Two-photon Rabi model: bounds on ⟨a†a⟩

A doublet (σz = ±1, σ₊ = σ₋† = |↑⟩⟨↓|) couples to an untruncated oscillator a. In units of a's quantum,
H = a†a + σz + 0.3(a² + a†²)(σ₊ + σ₋).
Enclose ⟨a†a⟩ in the lowest of the states that H connects to |0,↓⟩ (no quanta).

Bounds are rounded outwards (lower ones down, upper ones up), and pivots are rounded down. Widths come from the printed numbers.

a²σ₊ annihilates |0,↓⟩, and a†²σ₊ and a†²σ₋ alternately generate |0,↓⟩, |2,↑⟩, |4,↓⟩, |6,↑⟩, |8,↓⟩, …. In this chain d(n) = ⟨n|H|n⟩ and β(n) = ⟨n−1|H|n⟩², counting sites from 0.
|4j,↓⟩: d(2j) = 4j − 1, β(2j) = 0.09(4j)(4j−1).
|4j+2,↑⟩: d(2j+1) = (4j+2) + 1 = 4j + 3, β(2j+1) = 0.09(4j+2)(4j+1).
Thus d = −1, 3, 3, 7, 7, 11, 11, 15, … and β = 0, 0.18, 1.08, 2.7, 5.04, 8.1, 11.88, 16.38, ….

The lowest state is a trial state for H + εa†a, whose lowest level therefore obeys E(ε) ≤ E(0) + ε⟨a†a⟩. So E(0) is needed from above, and E(±ε) from below. The state ψ = (200, −23, 6, −1) has Σψ² = 40566 and Σdψ² = −40000 + 1587 + 108 + 7 = −38298, and the links subtract 2(4600√0.18 + 138√1.08 + 6√2.7) ≥ 4209.7, so ⟨H⟩ ≤ (−38298 − 4209.7)/40566 ≤ −1.0478. Its own value of a†a, (1058 + 144 + 6)/40566 ≈ 0.0298, is no bound.

For ε = 0.05, d(2j) = 4.2j − 1 and d(2j+1) = 4.2j + 3.1. For any weight q > 0, a link can lower the energy by at most qψ(n)² + (β/q)ψ(n−1)², by a completed square. So H ≥ diag R, with R(n) = d(n) − q(n) − β(n+1)/q(n+1) and q(0) = 0. The weights q(2j) = 0.75(4j) and q(2j+1) = 0.75(4j+2) give
R(2j) = 4.2j − 1 − 0.75(4j) − 0.12(4j+1) = 0.72j − 1.12,
R(2j+1) = 4.2j + 3.1 − 0.75(4j+2) − 0.12(4j+3) = 0.72j + 1.24.
Beyond site 3, R(n) ≥ R(4) = 0.32 ≥ x = −1.0467, so there the pivots of H − x, eliminated inwards by p(n) = d(n) − x − β(n+1)/p(n+1), are at least q(n). From q(4) = 6, rounding down:
p(3): 8.3467 − 5.04/6 → 7.5067
p(2): 4.2467 − 2.7/7.5067 → 3.887
p(1): 4.1467 − 1.08/3.887 → 3.8688
p(0): 0.0467 − 0.18/3.8688 → 0.0001
All are positive, so E(0.05) ≥ −1.0467.

For ε = −0.05, d(2j) = 3.8j − 1 and d(2j+1) = 3.8j + 2.9. The same q gives R(2j) = 0.32j − 1.12 and R(2j+1) = 0.32j + 1.04. Beyond site 3, R(n) ≥ R(4) = −0.48 ≥ x = −1.0496, and from q(4) = 6:
p(3): 7.7496 − 5.04/6 → 6.9096
p(2): 3.8496 − 2.7/6.9096 → 3.4588
p(1): 3.9496 − 1.08/3.4588 → 3.6373
p(0): 0.0496 − 0.18/3.6373 → 0.0001
So E(−0.05) ≥ −1.0496.

Hence ⟨a†a⟩ ≥ (−1.0467 + 1.0478)/0.05 = 0.022 and ⟨a†a⟩ ≤ (−1.0478 + 1.0496)/0.05 = 0.036. With more digits in the energies, and ⟨a†a⟩ ≈ 0.0295 as the scale:
last site kept | ε | lower | upper | width/⟨a†a⟩
1 | ±0.1 | −0.019 | 0.071 | 3.1
1 | ±0.01 | −0.41 | 0.46 | 29
1 | ±0.001 | −4.27 | 4.32 | 291
3 | ±0.1 | 0.0270 | 0.0326 | 0.19
3 | ±0.01 | 0.0254 | 0.0337 | 0.28
3 | ±0.001 | −0.010 | 0.069 | 2.7
8 | ±0.1 | 0.0274 | 0.0322 | 0.16
8 | ±0.01 | 0.02931 | 0.02979 | 0.016
8 | ±0.001 | 0.029522 | 0.029571 | 0.0017

The curvature −E″(0) ≈ 0.047 adds about 0.047|ε| to the width at small ε, while errors in the energies are divided by |ε|. From the row with last site 8 and ε = ±0.001, 0.029522 ≤ ⟨a†a⟩ ≤ 0.029571.